Nucleation of superconductivity at a surface in a reversing magnetic field

The linearized Ginzburg–Landau operator H = −∂²/∂x² + (−i∂/∂y − A(x))² acts in the continuum half-plane, with ∂ψ/∂x = ½ψ at x = 0. The field B = A′ is 0 for 0 < x < 1, −1 for 1 < x < 2 and 1 for x > 2, and A(0) = 0. Enclose E, the bottom of the spectrum.

Bounds are rounded outwards (lower ones down, upper ones up), and the least values of G and the parabolas' minima are rounded down. Gaps come from the printed numbers.

Here A = 0, −x + 1 and x − 3 in turn. For ψ = e^(iky)f(x), the potential for f is (A − k)², with lowest level E(k).

From above, take f = 45 + 8x − 4x² on 0 < x < 4.5, and 0 elsewhere.
x | ∫f² | ∫f′² | ∫Af² | ∫A²f²
0 to 1 | 34103/15 | 64/3 | 0 | 0
1 to 2 | 34103/15 | 64/3 | −6631/6 | 76043/105
2 to 4.5 | 6625/3 | 2680/3 | −14875/24 | 32125/42
The best k is ⟨A⟩ ≈ −0.2553, with energy 0.1386 + 0.2204 − 0.0652 + 0.1499 (the last from the boundary), so E ≤ 0.444.

At k = −0.3, for any continuous F, expanding ∫(f′ + Ff)² ≥ 0 bounds E(k) by the least of G = F′ − F² + (A + 0.3)².
x | F | G | least
0 to 0.25 | −0.5 + 0.48x | 0.32 + 0.48x − 0.2304x² | 0.320
0.25 to 0.5 | −0.48 + 0.4x | 0.2596 + 0.384x − 0.16x² | 0.345
0.5 to 0.75 | −0.44 + 0.32x | 0.2164 + 0.2816x − 0.1024x² | 0.331
0.75 to 1 | −0.41 + 0.28x | 0.2019 + 0.2296x − 0.0784x² | 0.330
1 to 1.25 | −0.45 + 0.32x | 1.8075 − 2.312x + 0.8976x² | 0.320
1.25 to 1.5 | −0.5 + 0.36x | 1.8 − 2.24x + 0.8704x² | 0.358
1.5 to 1.75 | −0.44 + 0.32x | 1.8164 − 2.3184x + 0.8976x² | 0.358
1.75 to 2 | −0.16 + 0.16x | 1.8244 − 2.5488x + 0.9744x² | 0.348
2 to 2.25 | −0.16 + 0.16x | 7.4244 − 5.3488x + 0.9744x² | 0.322
2.25 to 2.5 | −0.7 + 0.4x | 7.2 − 4.84x + 0.84x² | 0.350
2.5 to 2.75 | −1 + 0.52x | 6.81 − 4.36x + 0.7296x² | 0.337
2.75 to 3 | −1.11 + 0.56x | 6.6179 − 4.1568x + 0.6864x² | 0.325
3 to 3.25 | −1.11 + 0.56x | 6.6179 − 4.1568x + 0.6864x² | 0.324
3.25 to 3.5 | −1.11 + 0.56x | 6.6179 − 4.1568x + 0.6864x² | 0.358
above 3.5 | −2.3 + 0.9x | 2.9 − 1.26x + 0.19x² | 0.817
The boundary term has the right sign, as F(0) = −0.5 ≥ −0.5, so E(−0.3) ≥ 0.320, against an uncertified estimate of 0.407.

Outside −3.5 ≤ k ≤ 2.5, |A − k| ≥ 2.5 for 0 ≤ x ≤ 2. Any zero of A − k then has 2.5 magnetic lengths of uniform field on each side. Cut out with Neumann ends, that oscillator starts above 0.98|B|, and the potential is higher everywhere else, so E(k) ≥ 0.98. In between, E(k) − k² is a minimum of functions linear in k, so it's concave and lies above its chords. Fine step potentials bound E(k) at each node:
k | E(k) ≥ | parabola below E back to the last node (rounded) | its minimum
−3.5 | 9.419 | – | –
−0.7 | 0.552 | k² + 1.0332k + 0.7853 | 0.552 at −0.7
−0.3 | 0.407 | k² + 0.6375k + 0.5083 | 0.406 at −0.32
−0.24 | 0.407 | k² + 0.5400k + 0.4790 | 0.406 at −0.270
0 | 0.467 | k² + 0.4900k + 0.4670 | 0.407 at −0.24
0.3 | 0.657 | k² + 0.3333k + 0.4670 | 0.467 at 0
1.1 | 0.993 | k² − 0.9800k + 0.8610 | 0.620 at 0.49
2.5 | 0.999 | k² − 3.595714k + 3.738286 | 0.505 at 1.80
The weakest stretch, −0.3 to −0.24, gives E ≥ 0.406.

Finite elements at k = −0.276 give E ≤ 0.406855. Adding nodes where the bound is weakest, with each E(k) bounded to five places:
nodes | weakest k | lower | gap/max abs(B) | seconds
2 | 0.20 | −4.3 | 4.7 | 0.5
4 | −0.47 | 0.24 | 0.17 | 0.8
7 | −0.25 | 0.4047 | 0.0022 | 1
9 | −0.27 | 0.406782 | 7.3e-5 | 2
With 9 nodes, the parabolas stay above the unrounded upper bound outside [−0.3, −0.24], so any minimizing k lies there.

At k = −0.276, ⟨x⟩ ≈ 1.58, ⟨(A − k)²⟩ ≈ 0.155 and E″ ≈ 1.6, and the regions hold 0.3139, 0.3646 and 0.3215 of the state (uncertified). The band dips at least 0.593 below the bulk Landau level 1.